Bounds on the lowest ²Σ⁺ and ⁴Σ⁺ levels of BHeH⁵⁺ (line with spacings R and 2R, R = 1 bohr)

Three electrons move in the continuum around fixed nuclei: He, H and B lie on a line in that order, with spacings R and 2R, where R = 1. In atomic units Ĥ = h₁ + h₂ + h₃ + 1/r₁₂ + 1/r₁₃ + 1/r₂₃, with h = −∇²/2 − 2/r_He − 1/r_H − 5/r_B. Energies omit the nuclear repulsion, 2/1 + 5/2 + 10/3 ≈ 7.833. The point group is C∞v, of whose rotations about the z axis only multiples of 45° are used to sort the states. In each of the sectors ²Σ⁺ (totally symmetric) and ⁴Σ⁺, the levels are E₀ ≤ E₁ ≤ …, with each multiplet counted once. Enclose E₀.

Bounds are rounded outwards (lower ones and ρ down, upper ones up). Percentage gaps come from the printed numbers.

The simplest bound unites the centres. With the hydrogen-like g_A = −∇²/2 − 8/r_A, h = (1/4)g_He + (1/8)g_H + (5/8)g_B, so dropping the repulsion and filling each g's shells gives at least −72 for doublets (1s² 2s) and −48 for quartets (1s 2s 2p). The states of h below −1.99 are counted by the eigenvalues above 1 of its Birman–Schwinger kernel. Expanding that in 1518 Sturmians, with a bound on the rest, shows that eigenvalue number 19 is at most 0.953, so there are only 18: 8×σ + 4×π + δ. Gaussian orbitals |i⟩ approximate those, and 7×σ + 3×π + δ more allow for correlation. Bounds on their residuals prove h ≥ Σ eᵢ|i⟩⟨i| − 1.99(1 − P), where P projects on all 33. These are the main ones used below, with their radius about the centre of charge, their mean inverse distance from each kind of centre (which shows where they sit) and their e:

orbital | √⟨r²⟩ | ⟨1/r_He⟩ | ⟨1/r_H⟩ | ⟨1/r_B⟩ | e
1σ | 1.05 | 0.33 | 0.50 | 5.00 | −13.669
2σ | 1.53 | 1.28 | 1.26 | 0.61 | −5.013
3σ | 1.51 | 1.11 | 0.81 | 0.93 | −4.505
1π | 1.41 | 0.34 | 0.50 | 1.25 | −4.268
4σ | 1.9 | 0.28 | 0.39 | 1.28 | −4.063
5σ | 1.7 | 1.04 | 1.13 | 0.69 | −3.137
1δ | 2.1 | 0.34 | 0.44 | 0.59 | −2.417

Without repulsion a configuration has its bare energy, the sum of its e. Bazley's projection restores part of the repulsion: by Cauchy–Schwarz, 1/r₁₂ is at least the operator that is (Q r₁₂ Q)⁻¹ on a set Q of orbital pairs and 0 elsewhere. One use of it is to split Ĥ into pairs, as half the sum of hᵢ + hⱼ + 2/rᵢⱼ. Each term is then above −17.810 (³Σ⁺) as a triplet and −22.006 (¹Σ⁺) as a singlet. That gives (3/4)(−17.810 − 22.006) ≥ −29.862 for doublets, which have on average 3/2 pairs of each kind, and (3/2)(−17.810) ≥ −26.715 for quartets, whose three pairs are all triplets. With the three projected repulsions kept together, a state with an electron outside P is only known to lie above the other two electrons' bound plus that electron's −1.99. That is a ceiling on the bounds, at −24.574 − 1.99 = −26.564 for doublets and −18.210 − 1.99 = −20.200 for quartets. With all pairs in Q, the sectors with the lowest bounds are:

sector | lowest configuration | bare | configurations | E₀ ≥
²Σ⁺ | (1σ)² 2σ | −13.669 − 13.669 − 5.013 = −32.351 | 2013 | −28.715
²Π | (1σ)² 1π | −13.669 − 13.669 − 4.268 = −31.606 | 2394 | −26.936
²Δ | (1σ)² 1δ | −13.669 − 13.669 − 2.417 = −29.755 | 1391 | ceiling
⁴Σ⁺ | 1σ 2σ 3σ | −13.669 − 5.013 − 4.505 = −23.187 | 827 | −21.406
⁴Π | 1σ 2σ 1π | −13.669 − 5.013 − 4.268 = −22.950 | 1120 | −21.043
⁴Σ⁻ | 1σ (1π)² | −13.669 − 4.268 − 4.268 = −22.205 | 507 | ceiling
⁴Δ | 1σ 2σ 1δ | −13.669 − 5.013 − 2.417 = −21.099 | 625 | ceiling
⁴Φ | 1σ 1π 1δ | −13.669 − 4.268 − 2.417 = −20.354 | 259 | ceiling

The next bare energies in ²Σ⁺ are (1σ)² 3σ at −31.843, (1σ)² 4σ at −31.401 and (1σ)² 5σ at −30.475. The next bare energies in ⁴Σ⁺ are 1σ 2σ 4σ at −22.745, 1σ 3σ 4σ at −22.237 and 1σ 2σ 5σ at −21.819. With Q limited to pairs of the lowest orbitals (24 s in all), the ceiling and the first two levels' bounds are:

orbitals | ²Σ⁺ ceiling | E₀ ≥ | E₁ ≥ | ⁴Σ⁺ ceiling | E₀ ≥ | E₁ ≥
2 | −27.039 | −29.555 | −29.145 | −20.214 | −22.730 | −22.288
3 | −27.017 | −29.180 | −29.091 | −20.209 | −22.283 | −21.558
5 | −27.012 | −29.175 | −29.086 | −20.209 | −22.283 | −21.558
7 | −26.966 | −29.123 | −27.995 | −20.207 | −21.484 | −21.075
12 | −26.959 | −29.114 | −27.979 | −20.204 | −21.473 | −21.070
18 | −26.947 | −29.102 | −27.960 | −20.204 | −21.465 | −21.045
25 | −26.893 | −29.045 | −27.888 | −20.202 | −21.435 | −21.017
33 | −26.564 | −28.715 | −27.533 | −20.200 | −21.406 | −20.972

For a normalized ψ of K symmetrized correlated Gaussians, λ = ⟨Ĥ⟩ is an upper bound and r = (Ĥ − λ)ψ is the residual. If λ < ρ ≤ E₁, then (Ĥ − E₀)(Ĥ − ρ) ≥ 0, which gives Temple's E₀ ≥ λ − ‖r‖²/(ρ − λ). Even with half its kinetic energy, h is certified to stay above −30. So with T the electrons' kinetic energy and any s > 0, Ĥ + c ≥ (T + s)/2 for c = 90 + s/2. Dividing the product by Ĥ + c discounts the residual's short wavelengths, and gives the weighted bound E₀ ≥ λ − μ(ρ + c)/(ρ − λ) for a certified μ ≥ 2⟨r|(T + s)⁻¹|r⟩. Both norms are rounded up far enough to cover the rounding of λ.

²Σ⁺ has ρ = −27.533, s = 20 and c = 100:

K | λ | ‖r‖² | μ | Temple's bound | weighted bound | seconds
4 | −28.158 | 211 | 0.502 | −365.8 | −86.364 | 0.1
8 | −28.362 | 156 | 0.226 | −216.6 | −48.118 | 0.3
16 | −28.464 | 100 | 0.0740 | −135.9 | −34.224 | 0.8
32 | −28.496 | 46.3 | 0.0166 | −76.6 | −29.746 | 1.9
64 | −28.503 | 25.2 | 0.00367 | −54.5 | −28.778 | 6.7
128 | −28.5047 | 11.8 | 0.000552 | −40.7 | −28.5459 | 27
256 | −28.50492 | 6.79 | 8.22×10⁻⁵ | −35.50 | −28.51105 | 100

In the last row ρ − λ = 0.97192, so the weighted bound subtracts 8.22×10⁻⁵·72.467/0.97192 ≤ 0.00613.

⁴Σ⁺ has ρ = −20.972, s = 20 and c = 100:

K | λ | ‖r‖² | μ | Temple's bound | weighted bound | seconds
4 | −21.079 | 138 | 0.313 | −1310.8 | −252.255 | 0.2
8 | −21.221 | 93.4 | 0.141 | −396.4 | −65.972 | 0.4
16 | −21.320 | 67.2 | 0.0785 | −214.5 | −39.147 | 0.8
32 | −21.363 | 45.1 | 0.0345 | −136.8 | −28.337 | 2.0
64 | −21.381 | 26.1 | 0.0109 | −85.2 | −23.488 | 7.4
128 | −21.386 | 14.7 | 0.00264 | −56.9 | −21.890 | 25
256 | −21.387 | 8.43 | 0.000551 | −41.8 | −21.492 | 96

In the last row ρ − λ = 0.415, so the weighted bound subtracts 0.000551·79.028/0.415 ≤ 0.105.

Here are the lower bounds together. In brackets is each one's gap to the best upper bound, relative to the ionization energy (the ion's ground energy, from a separate trial function, less this level's upper bound: −24.367 + 28.504 = 4.137 for ²Σ⁺) and the mean electron repulsion (1.718 for ⁴Σ⁺).

method | ²Σ⁺ | ⁴Σ⁺
united centres | −72 (1051%) | −48 (1549%)
bare | −32.351 (93%) | −23.187 (105%)
pairs | −29.862 (33%) | −26.715 (310%)
Bazley, 33 orbitals | −28.715 (5.1%) | −21.406 (1.1%)
Temple | −35.50 (169%) | −41.8 (1188%)
weighted | −28.51105 (0.15%) | −21.492 (6.1%)
E₀ ∈ | [−28.51105, −28.50492] | [−21.406, −21.387]

⁴Σ⁺ − ²Σ⁺ is in [7.09892, 7.12405], and the first row whose bound on ⁴Σ⁺ proves that order is "bare". Adding at least 7.833 for the centres puts ²Σ⁺ above −20.679, at least 3.293 above separated ground-state B³⁺ + He⁺ + H⁺ (at most −(5 − 5/16)² − 2 ≤ −23.972, by a screened 1s² trial function). Adding at least 7.833 for the centres puts ⁴Σ⁺ above −13.573, at least 1.427 above separated ground-state B⁴⁺ + He⁺ + H (−25/2 − 2 − 1/2 = −15). The lowest doublet is ²Σ⁺, as the same methods give ²Π ≥ −26.936 and at least −26.564 in every other sector. The lowest quartet is ⁴Σ⁺, as the same methods give ⁴Π ≥ −21.043 and at least −20.200 in every other sector. The last trial functions have these means, which are not bounds (Σ runs over the electrons or their pairs, and equivalent centres are averaged):

state | kinetic energy | r₁₂ | Σ1/rᵢⱼ | Σ1/r_He | Σ1/r_H | Σ1/r_B
²Σ⁺ | 24.010 | 1.99 | 3.587 | 2.514 | 2.266 | 9.762
⁴Σ⁺ | 16.870 | 2.18 | 1.718 | 2.842 | 2.505 | 6.357